Ground-state bootstrap of three coupled Kerr oscillators with one-photon driving

Bosonic modes a, b and c have, with no cut-off on the number of quanta,
  H = a†²a² − a†a − 2(a† + a) + b†²b² − b†b − 2(b† + b) + c†²c² − c†c − 2(c† + c) + 2(a†b + b†a) + 2(a†c + c†a).
Bound its lowest eigenvalue E₀ on both sides.

Bounds, including derived ones, are rounded outwards (lower ones down, upper ones up). Widths and growth factors come from the printed numbers, and keep two significant digits.

Means are taken in a ground state, averaged over (b, c) → (c, b) and complex conjugation, so they are real. The equations of motion are
  [a, H] = 2a†a² − a + 2b + 2c − 2
  [b, H] = 2b†b² + 2a − b − 2
  [c, H] = 2c†c² + 2a − c − 2
Stationarity, ⟨[O, H]⟩ = 0, gives
  O = a: 2⟨a†a²⟩ − ⟨a⟩ + 2⟨b⟩ + 2⟨c⟩ − 2 = 0
  O = b: 2⟨b†b²⟩ + 2⟨a⟩ − ⟨b⟩ − 2 = 0
  O = a²: 4⟨a†a³⟩ + 4⟨ab⟩ + 4⟨ac⟩ − 4⟨a⟩ = 0
  O = a†b: −2⟨a†b†a²⟩ + 2⟨b†²ab⟩ + 2⟨a†a⟩ − 2⟨b†b⟩ − 2⟨c†b⟩ − 2⟨a⟩ + 2⟨b⟩ = 0
  O = ab: 2⟨a†a²b⟩ + 2⟨b†ab²⟩ + 2⟨a²⟩ − 2⟨ab⟩ + 2⟨b²⟩ + 2⟨bc⟩ − 2⟨a⟩ − 2⟨b⟩ = 0
No operator lowers the ground energy, so ⟨O†[H, O]⟩ ≥ 0:
  O = a: −2⟨a†²a²⟩ + ⟨a†a⟩ − 2⟨b†a⟩ − 2⟨c†a⟩ + 2⟨a⟩ ≥ 0
  O = a†: 2⟨a†²a²⟩ + 3⟨a†a⟩ + 2⟨b†a⟩ + 2⟨c†a⟩ − 2⟨a⟩ − 1 ≥ 0
  O = b: −2⟨b†²b²⟩ − 2⟨b†a⟩ + ⟨b†b⟩ + 2⟨b⟩ ≥ 0
  O = b†: 2⟨b†²b²⟩ + 2⟨b†a⟩ + 3⟨b†b⟩ − 2⟨b⟩ − 1 ≥ 0
  O = a†a: −2⟨b†a⟩ − 2⟨c†a⟩ + 2⟨a⟩ ≥ 0
  O = a†b: 2⟨a†²b†a²b⟩ − 2⟨a†b†²ab²⟩ − 2⟨a†b†a²⟩ + 4⟨a†b†ab⟩ + 2⟨b†²ab⟩ + 2⟨b†c†ab⟩ − 2⟨b†²b²⟩ + 2⟨a†ab⟩ − 2⟨b†ab⟩ − 2⟨b†a⟩ + 2⟨b⟩ ≥ 0

By themselves, squares O†O with O above degree 2 add nothing, since their leading terms can't cancel. They count in the rows that impose both ⟨O†O⟩ ≥ 0 and ⟨O†[H, O]⟩ ≥ 0. The table has the least and greatest ⟨H⟩ that the constraints allow, for all O up to a degree, from exactly checked semidefinite duals. The width between them is relative to 2.76, the best upper bound's gain over the best coherent state, whose energy is about −15.732.

constraints | free moments | lower | upper | width | seconds
squares only | 64 | −18.517 | none | — | 0.08
both, degree 2 | 110 | −18.514 | −6.23 | 4.5 | 0.4
both, degree 3 | 410 | −18.48926 | −18.35 | 0.050 | 37

A trial state with 18 oscillator states a mode gives E₀ ≤ −18.48907. With constraints left out at degree 3, each bound's distance from the opposite end of the best interval, [−18.48926, −18.48907], grows by the factor in brackets:

restriction | lower | upper
O above degree 2 only annihilates | −18.509 (×100) | −8.29 (×73)
O above degree 2 has at most one creation operator | −18.4945 (×29) | −14.14 (×31)
no O above degree 2 mixes modes | −18.4950 (×31) | −6.85 (×84)
⟨O†[H, O]⟩ ≥ 0 only to degree 2, stationarity kept | −18.4906 (×8.1) | −14.77 (×27)
⟨O†O⟩ only to degree 2 | −18.504 (×79) | −16.63 (×13)

With ⟨H⟩ at most the trial state's energy, the constraints bound other means, beside uncertified values.

mean of | certified at degree 3 | an optimum with squares only
a†a | [2.25949, 2.25993] | 2.27
b†b | [2.37925, 2.37947] | 2.38
a†²a² | [3.7012, 3.7030] | 3.70
a† + a | [−2.57869, −2.57804] | −2.55
a†² + a² | [2.0767, 2.0782] | 1.98
a†b + b†a | [−4.41092, −4.41026] | −4.41
a†b† + ab | [−2.9555, −2.9542] | −2.86
a†b†ab | [4.9806, 4.9819] | 5.00

The best coherent state, rounded to a = −1.4, b = 1.5 and c = 1.5, gives E₀ ≤ −15.693. The ratio ⟨a†²a²⟩/⟨a†a⟩² is in [0.7246, 0.7254], so the number distribution is narrower than Poisson's. The variance of a + a† is in [0.9460, 0.9518], below the vacuum's 1. The covariance of a†a and b†b is negative, in [−0.3969, −0.3939].